The order of the low levels of LiHeH⁴⁺ (triangle with sides R and 3R/2 at 120°, R = 1.25 bohr)

Two electrons move in the continuum around fixed nuclei: He is a distance R from H and Li is 3R/2 from it, at an angle of 120°, where R = 1.25. In atomic units Ĥ = h₁ + h₂ + 1/r₁₂, with h = −∇²/2 − 2/r_He − 1/r_H − 3/r_Li. Energies omit the nuclear repulsion, 2/1.25 + 3/1.875 + 6/2.7243 ≈ 5.402. The point group is Cs, with He at (1.53, 0, 0), H at (0.47, −0.66, 0) and Li at (−1.18, 0.22, 0). Levels are numbered 1¹A′, 2¹A′, … in each sector. How much of their order can be proved?

Bounds are rounded outwards (lower ones down, upper ones up). Gaps come from the printed numbers.

The states of h below −1.18 are counted by the eigenvalues above 1 of its Birman–Schwinger kernel. Expanding that in 1518 Sturmians, with a bound on the rest, shows that eigenvalue number 18 is at most 0.977, so there are only 17: 12×a′ + 5×a″. Gaussian orbitals |i⟩ approximate those, and 5×a′ + 2×a″ more allow for correlation. Bounds on their residuals prove h ≥ Σ eᵢ|i⟩⟨i| − 1.18(1 − P), where P projects on all 24. These are the main ones used below, with their radius about the centre of charge, their mean inverse distance from each kind of centre (which shows where they sit) and their e:

orbital | √⟨r²⟩ | ⟨1/r_He⟩ | ⟨1/r_H⟩ | ⟨1/r_Li⟩ | e
1a′ | 1.30 | 0.37 | 0.55 | 2.98 | −5.781
2a′ | 1.52 | 1.80 | 1.03 | 0.44 | −4.039
3a′ | 1.44 | 0.98 | 1.11 | 0.69 | −2.897
4a′ | 1.71 | 0.52 | 0.61 | 0.72 | −2.412
1a″ | 1.8 | 0.47 | 0.59 | 0.71 | −2.392
5a′ | 2.4 | 0.32 | 0.43 | 0.78 | −2.046
6a′ | 2.1 | 0.55 | 0.67 | 0.66 | −1.999
7a′ | 2.7 | 0.57 | 0.55 | 0.40 | −1.738

Without repulsion a configuration has its bare energy, the sum of its e. A state with an electron outside P is only known to lie above −5.781 − 1.18 = −6.961, a ceiling on every bound from these orbitals. Bazley's projection restores part of the repulsion: by Cauchy–Schwarz, 1/r₁₂ is at least the operator that is (Q r₁₂ Q)⁻¹ on a set Q of configurations and 0 elsewhere, so that replacement lowers every level. Here Q holds all 576 products, and the true Ĥ in the same space gives upper bounds (15 s). Each gap is relative to the level's distance below the one-electron ion at −5.777.

level | leading configuration (uncertified) | its bare energy | lower | upper | gap
1¹A′ | (1a′)² 93% | −5.781 − 5.781 = −11.562 | −10.017 | −9.851 | 4.1%
1³A′ | 1a′ 2a′ 99% | −5.781 − 4.039 = −9.820 | −9.407 | −9.396 | 0.30%
2¹A′ | 1a′ 2a′ 95% | −5.781 − 4.039 = −9.820 | −9.390 | −9.369 | 0.58%
2³A′ | 1a′ 3a′ 96% | −5.781 − 2.897 = −8.678 | −8.124 | −8.105 | 0.82%
3¹A′ | 1a′ 3a′ 91% | −5.781 − 2.897 = −8.678 | −8.068 | −8.031 | 1.6%
3³A′ | 1a′ 4a′ 88% | −5.781 − 2.412 = −8.193 | −7.625 | −7.607 | 0.98%
1³A″ | 1a′ 1a″ 87% | −5.781 − 2.392 = −8.173 | −7.613 | −7.597 | 0.88%
1¹A″ | 1a′ 1a″ 81% | −5.781 − 2.392 = −8.173 | −7.592 | −7.571 | 1.2%
4¹A′ | 1a′ 4a′ 82% | −5.781 − 2.412 = −8.193 | −7.587 | −7.554 | 1.9%
4³A′ | 1a′ 5a′ 69% | −5.781 − 2.046 = −7.827 | −7.295 | −7.265 | 2.0%
5¹A′ | 1a′ 7a′ 56% | −5.781 − 1.738 = −7.519 | −7.271 | −7.234 | 2.5%
5³A′ | 1a′ 6a′ 74% | −5.781 − 1.999 = −7.780 | −7.237 | −7.204 | 2.3%

The same calculation puts every other level at −7.201 or above, so exactly 6·1 + 6·3 = 24 states lie lower, counting each level's spin and spatial degeneracy. The proved order is 1¹A′ < 1³A′ < 2¹A′ < 2³A′ < 3¹A′ < {3³A′, 1³A″} < {1¹A″, 4¹A′} < {4³A′, 5¹A′, 5³A′}, with chains of overlapping enclosures in braces. Within braces, 4³A′ lies below 5³A′.

Separate Temple–Lehmann bounds with correlated Gaussians narrow 1¹A′ to [−9.86443, −9.864330], 1³A′ to [−9.3969472, −9.3968832], 2¹A′ to [−9.37102, −9.37083] and 1³A″ to [−7.60108, −7.59960]. That sharpens the order to 1¹A′ < 1³A′ < 2¹A′ < 2³A′ < 3¹A′ < 3³A′ < 1³A″ < {1¹A″, 4¹A′} < {4³A′, 5¹A′, 5³A′}. Within braces, 4³A′ lies below 5³A′.

Where one configuration makes up at least half of both a triplet and a singlet of the same symmetry, the best of these enclosures test Hund's rule. The means are those of the pure configuration in each spin:

configuration | levels | ⟨r₁₂⟩ | ⟨1/r₁₂⟩ | singlet − triplet | lower level
1a′ 2a′ | 1³A′, 2¹A′ | 2.54, 2.52 | 0.425, 0.444 | [0.0258632, 0.0261172] | triplet
1a′ 3a′ | 2³A′, 3¹A′ | 2.04, 1.97 | 0.591, 0.694 | [0.037, 0.093] | triplet
1a′ 4a′ | 3³A′, 4¹A′ | 1.88, 1.80 | 0.646, 0.741 | [0.020, 0.071] | triplet
1a′ 1a″ | 1³A″, 1¹A″ | 1.86, 1.78 | 0.647, 0.734 | [0.00760, 0.03008] | triplet